Freezing one spin at a time: a lower bound for a 12-site piece of the triangular lattice in the Hubbard model

The sites, with one orbital each, lie on a triangular grid:

 1   2   3   4
   5   6   7
 8   9  10  11
      12

The 22 nearest-neighbour bonds are 1–2–3–4, 5–6–7, 8–9–10–11, 1–5, 2–5, 2–6, 3–6, 3–7, 4–7, 5–8, 5–9, 6–9, 6–10, 7–10, 7–11, 9–12 and 10–12. The Hamiltonian is H = −t Σ hᵢⱼ + U Σ nᵢ↑nᵢ↓, where hᵢⱼ = Σσ (c†ᵢσ cⱼσ + h.c.) hops along a bond. Here t = 1 and U = 3, so energies are in units of t.

We bound E₀, the lowest energy of this finite lattice model with 12 electrons, from below using only 12×12 matrices.

Bounds are rounded outwards (lower ones down, upper ones up), unless marked “about”. Gaps and percentages come from the printed numbers.

The one-electron levels are −4.225, −2.303, −2, −0.618, −0.348, 0, 0.788, 1.303, 1.539, 1.618, 2 and 2.245, so 12 free electrons close a shell below a gap of 0.788. Minimizing the one-body part and the interaction separately gives about −18.99. From above, the best determinant found, which breaks spin symmetry with |n↑ − n↓| up to 0.48, gives −9.863 and a Lanczos vector of spin 0 over 853,776 determinants gives E₀ ≤ −11.247, a correlation energy of 1.384.

Every multiplet has a state with six electrons of each spin. Write H = H↑ + H↓, where H↑ has the up spins' one-body terms and half of the interaction. The down electrons don't move in H↑ (a Falicov–Kimball model), so its minimum is found by freezing them on six sites, raising those by 1.5, and filling the lowest six levels. H↓ has the same minimum. There are 924 patterns, in 472 symmetry classes, and all were bounded in interval arithmetic in 0.01 s. These are the lowest eight and the highest two. A bond is cut if just one of its ends holds a frozen electron.

frozen on | equivalent patterns | bonds cut | moving electrons there | energy ≥
{2, 3, 5, 7, 9, 10} | 1 | 16 | 1.55 | −6.5350
{1, 3, 5, 7, 9, 10} | 2 | 16 | 1.59 | −6.3502
{2, 5, 6, 7, 9, 10} | 2 | 12 | 1.71 | −6.3257
{2, 3, 5, 6, 7, 9} | 2 | 11 | 1.79 | −6.2803
{2, 3, 5, 7, 9, 12} | 2 | 15 | 1.67 | −6.2739
{2, 3, 5, 7, 8, 10} | 2 | 15 | 1.70 | −6.2714
{2, 3, 7, 8, 9, 10} | 2 | 15 | 1.71 | −6.2617
{2, 3, 5, 6, 9, 10} | 2 | 11 | 1.79 | −6.2552
{1, 2, 3, 4, 6, 12} | 1 | 10 | 2.51 | −5.1695
{1, 4, 6, 8, 11, 12} | 1 | 16 | 2.32 | −5.1063

With {2, 3, 5, 7, 9, 10} frozen, the filled levels are −3.327, −1.500, −1.195, −0.351, −0.163 and 0, and the next is 1.575. No pattern cuts more than its 16 bonds. Before rounding, the filled levels add up to the table's first energy, so E₀ ≥ 2×(−6.5350) = −13.0700. That closes 76% of the distance from −18.99 to the upper bound and leaves 132% of the correlation energy.

Nothing yet makes the frozen and the moving electrons share one density, as the two spins do at Sᶻ = 0 in any multiplet. Adding Σ wᵢ(nᵢ↑ − nᵢ↓) to H↑ and subtracting it from H↓ leaves H unchanged, and keeps the halves mirror images. A moving electron now pays wᵢ and a frozen one −wᵢ. The table gives mean densities per spin and site for the pattern above, each rounded on its own, and tuned values of w, with w₁ = 0.

equivalent sites | frozen | moving | trial state | w
1, 4 | 0 | 0.76 | 0.55 | 0
2, 3 | 1 | 0.24 | 0.48 | −0.16
5, 7 | 1 | 0.26 | 0.45 | −0.23
6 | 0 | 0.63 | 0.53 | −0.09
8, 11 | 0 | 0.77 | 0.52 | −0.08
9, 10 | 1 | 0.27 | 0.46 | −0.25
12 | 0 | 0.77 | 0.56 | −0.01

lowest patterns now | bonds cut | filled levels' sum ≥ | Σw over the pattern | energy ≥
{1, 2, 4, 6, 8, 11} | 14 | −6.2968 | −0.41 | −5.8868
{1, 4, 5, 7, 9, 10} | 14 | −6.8435 | −0.96 | −5.8835
{1, 3, 6, 8, 11, 12} | 16 | −6.3016 | −0.42 | −5.8816
{1, 3, 7, 8, 9, 10} | 15 | −6.8505 | −0.97 | −5.8805
{1, 3, 6, 7, 8, 10} | 14 | −6.6902 | −0.81 | −5.8802
{1, 2, 6, 7, 9, 12} | 14 | −6.6183 | −0.74 | −5.8783

So E₀ ≥ 2×(−5.8868) = −11.7736, and the gap shrinks by 71%, to 38% of the correlation energy. For other U and electron numbers N the same steps give:

U | N | a lowest pattern at w = 0 | bonds cut | E₀ ≥ | with tuned w | E₀ ≤ (determinant)
−4 | 12 | {1, 4, 6, 8, 11, 12} | 16 | −35.640 | −34.637 | −32.859
0.5 | 12 | {2, 3, 5, 7, 9, 10} | 16 | −17.803 | −17.503 | −17.437
2 | 12 | {2, 3, 5, 7, 9, 10} | 16 | −14.747 | −13.722 | −12.839
4 | 12 | {2, 3, 5, 7, 9, 10} | 16 | −11.640 | −10.256 | −7.452
8 | 12 | {2, 3, 5, 7, 9, 10} | 16 | −7.741 | −6.616 | −3.916
16 | 12 | {2, 3, 5, 7, 9, 10} | 16 | −4.282 | −3.787 | −1.992
3 | 6 | {1, 8, 11} | 6 | −16.084 | −15.248 | −14.636
3 | 8 | {4, 6, 8, 12} | 12 | −16.161 | −15.650 | −14.510
3 | 10 | {2, 4, 6, 7, 9} | 14 | −14.789 | −14.610 | −13.010
3 | 14 | {1, 2, 5, 6, 7, 9, 10} | 10 | −8.253 | −6.894 | −5.055
3 | 16 | {2, 3, 5, 6, 7, 9, 10, 12} | 8 | −1.708 | −0.554 | 1.143
3 | 18 | {2, 3, 5, 6, 7, 8, 9, 10, 11} | 6 | 6.653 | 7.280 | 8.147